Inner projections for two electrons in a one-dimensional trap

Two electrons in ℝ have H = ½(p₁² + p₂² + r₁² + r₂²) + V in oscillator units, with V = 0.8/r at distance r. In effective atomic units that is ω = 25/16. E is the second level with odd relative parity (a triplet) and an unexcited centre of mass.

Bounds are rounded outwards (lower ones down, upper ones up). Gaps come from the printed numbers.

Write the state as f(r) times the free r exp(−r²/4). On f, H = 2 + K + V, and means ⟨…⟩ have the weight r² exp(−r²/2). Here Krᵏ = k rᵏ − k(k + 1) rᵏ⁻², so Kr = −2/r + r and Kr² = −6 + 2r². Its levels are 0, 2, 4, 6, … ⟨Krᵏ⟩ = 0 and ⟨r⟩ = μ = 2√(2/π) ≈ 1.595769 give ⟨r⁻¹⟩ = (1/2)μ, ⟨r²⟩ = 3, ⟨r³⟩ = 4μ, ⟨r⁴⟩ = 15 and ⟨r⁵⟩ = 24μ.

Schwarz's inequality gives V ≥ |g⟩⟨g|/⟨g²/V⟩ for any g. Choosing g = (K − ε)f makes this weaker repulsion solvable: it lifts as many of K's levels above ε as the quadratic form G = ⟨fg⟩ + ⟨g²/V⟩ has negative directions. Try f = 1 − (1/3)r², with Kf = 2 − (2/3)r² and 1/V = r/0.8:
⟨f²⟩ = ⟨1 − (2/3)r² + (1/9)r⁴⟩ = 1 − 2 + 5/3 = 2/3
⟨rf²⟩ = ⟨r − (2/3)r³ + (1/9)r⁵⟩ = μ − (8/3)μ + (8/3)μ = μ.
So G ≈ 1.9947(ε − 2)² − 0.66667(ε − 2), negative from 2.000 to 2.334. Hence E − 2 ≥ 2.334.

At ε = 2.485, one of two levels must be lifted:
f = 1 + 0.68r − 0.65r²
g = −1.36/r + 1.415 − 1.0098r + 0.31525r²
⟨fg⟩ ≈ ⟨−1.36/r + 0.4902 + 0.8364r − 1.291164r² + 0.87074r³ − 0.2049125r⁴⟩ ≈ −0.64940
⟨g²/V⟩ ≈ ⟨2.312/r − 4.811 + 5.936101r − 4.644018r² + 2.389817r³ − 0.7958486r⁴ + 0.1242282r⁵⟩ ≈ 0.64871.
G ≈ −0.00069 < 0, so E − 2 ≥ 2.485. Bazley's projection on 2, 3, 4, 8 and 16 of K's eigenfunctions gives 2.388, 2.446, 2.467, 2.493 and 2.5034.

Building f from the first n of 1, r, r², …, with Rayleigh–Ritz in the same, encloses E − 2. Gaps are relative to V's shift of this level, about 0.512.
n | lower | upper | gap | time
3 | 2.485 | 2.517 | 6.3% | 10 ms
4 | 2.51211 | 2.51237 | 0.051% | 10 ms
6 | 2.51235082 | 2.51235114 | 6.3×10⁻⁵% | 20 ms
8 | 2.5123511205 | 2.5123511217 | 2.3×10⁻⁷% | 30 ms
So 4.5123511205 ≤ E ≤ 4.5123511217.